Completing the square for a sextic single well

(a) A particle on the line has H = −d²/dx² + V with V = 4x⁶ − x² + 4x (ħ²/2m = 1). E₀ is its lowest energy. Bound E₀ from below by factorizing H, and from above by a trial state.
(b) As in (a), with V = 4x⁶ − x² + 9x.

Bounds are rounded outwards (lower ones down, upper ones up). Gaps, and the percentages by which bounds miss, come from the rounded numbers as printed.

(a) For real W(x), integrating ‖ψ′ + Wψ‖² by parts gives H = A†A + U, with A = d/dx + W and U = V + W′ − W². As A†A ≥ 0, E₀ ≥ inf U, and a number lies under U if the difference can be written with no negative term.

With W = ax³, U = (4 − a²)x⁶ + (3a − 1)x² + 4x, and inf U is largest near a = 2.00. For W = 2x³,
  W′ = 6x² and W² = 4x⁶
  U = 5x² + 4x
  U + 4/5 = 5x² + 4x + 4/5 = 5(x + 2/5)² ≥ 0
so E₀ ≥ −4/5 = −0.8.

With W = bx² + a, U = 4x⁶ − b²x⁴ − (2ab + 1)x² + (2b + 4)x − a², and inf U is largest near a = 0.500 and b = −2.00. For W = 1/2 − 2x²,
  W′ = −4x and W² = 4x⁴ − 2x² + 1/4
  U = 4x⁶ − 4x⁴ + x² − 1/4
  U + 1/4 = 4x⁶ − 4x⁴ + x² = 4x²(x² − 1/2)² ≥ 0
so E₀ ≥ −1/4 = −0.25.

Upper bound. The mean energy of any trial state is at least E₀. Take ψ = φ = e^(−3(x + 1/3)²/2), so that ψ′/φ = −3x − 1. Averaging over the normalized φ², x is Gaussian with mean −1/3 and variance 1/6, so ⟨x⟩ = −1/3, ⟨x²⟩ = 5/18 and ⟨x⁶⟩ = 1403/5832. Then
  kinetic = ⟨9x² + 6x + 1⟩ = 5/2 − 2 + 1 = 3/2
  potential = ⟨4x⁶ − x² + 4x⟩ = 1403/1458 − 5/18 − 4/3 = −473/729
and E₀ ≤ 3/2 − 473/729 = 1241/1458 < 0.86.

So −0.25 ≤ E₀ ≤ 0.86, a gap of 32% of the zero-point energy (3.44). Numerically (uncertified) E₀ ≈ 0.591. On the same scale the lower bounds −0.80 and −0.25 miss it by 40% and 24%, and the upper by 7.8%. In the numerical state, and for the last W, ⟨A†A⟩ makes up 66% of E₀ + 1/4 and ⟨U + 1/4⟩ the other 34%.

(b) With W = ax³, U = (4 − a²)x⁶ + (3a − 1)x² + 9x, and inf U is largest near a = 2.00. For W = 2x³,
  W′ = 6x² and W² = 4x⁶
  U = 5x² + 9x
  U + 81/20 = 5x² + 9x + 81/20 = 5(x + 9/10)² ≥ 0
so E₀ ≥ −81/20 = −4.05.

With W = bx² + a, U = 4x⁶ − b²x⁴ − (2ab + 1)x² + (2b + 9)x − a², and inf U is largest near a = 1.44 and b = −2.97. For W = 23/16 − 3x²,
  W′ = −6x and W² = 9x⁴ − 69x²/8 + 529/256
  U = 4x⁶ − 9x⁴ + 61x²/8 + 3x − 529/256
  U + 5/2 = 4x⁶ − 9x⁴ + 61x²/8 + 3x + 111/256 = (x + 1)²[(x + 1/6)²[4(x − 7/6)² + 1915/4329] + (490/4329)(x + 551/420)²] + (4/15)(x + 17/32)² ≥ 0
so E₀ ≥ −5/2 = −2.5.

Upper bound. Take ψ = φ = e^(−5(x + 2/3)²/2), so that ψ′/φ = −5x − 10/3. Averaging over the normalized φ², x is Gaussian with mean −2/3 and variance 1/10, so ⟨x⟩ = −2/3, ⟨x²⟩ = 49/90 and ⟨x⁶⟩ = 87347/145800. Then
  kinetic = ⟨25x² + 100x/3 + 100/9⟩ = 245/18 − 200/9 + 100/9 = 5/2
  potential = ⟨4x⁶ − x² + 9x⟩ = 87347/36450 − 49/90 − 6 = −75599/18225
and E₀ ≤ 5/2 − 75599/18225 < −1.64.

So −2.50 ≤ E₀ ≤ −1.64, a gap of 17% of the zero-point energy (4.92). Numerically (uncertified) E₀ ≈ −1.944. On the same scale the lower bounds −4.05 and −2.50 miss it by 43% and 11%, and the upper by 6.2%. In the numerical state, and for the last W, ⟨A†A⟩ makes up 22% of E₀ + 5/2 and ⟨U + 5/2⟩ the other 78%.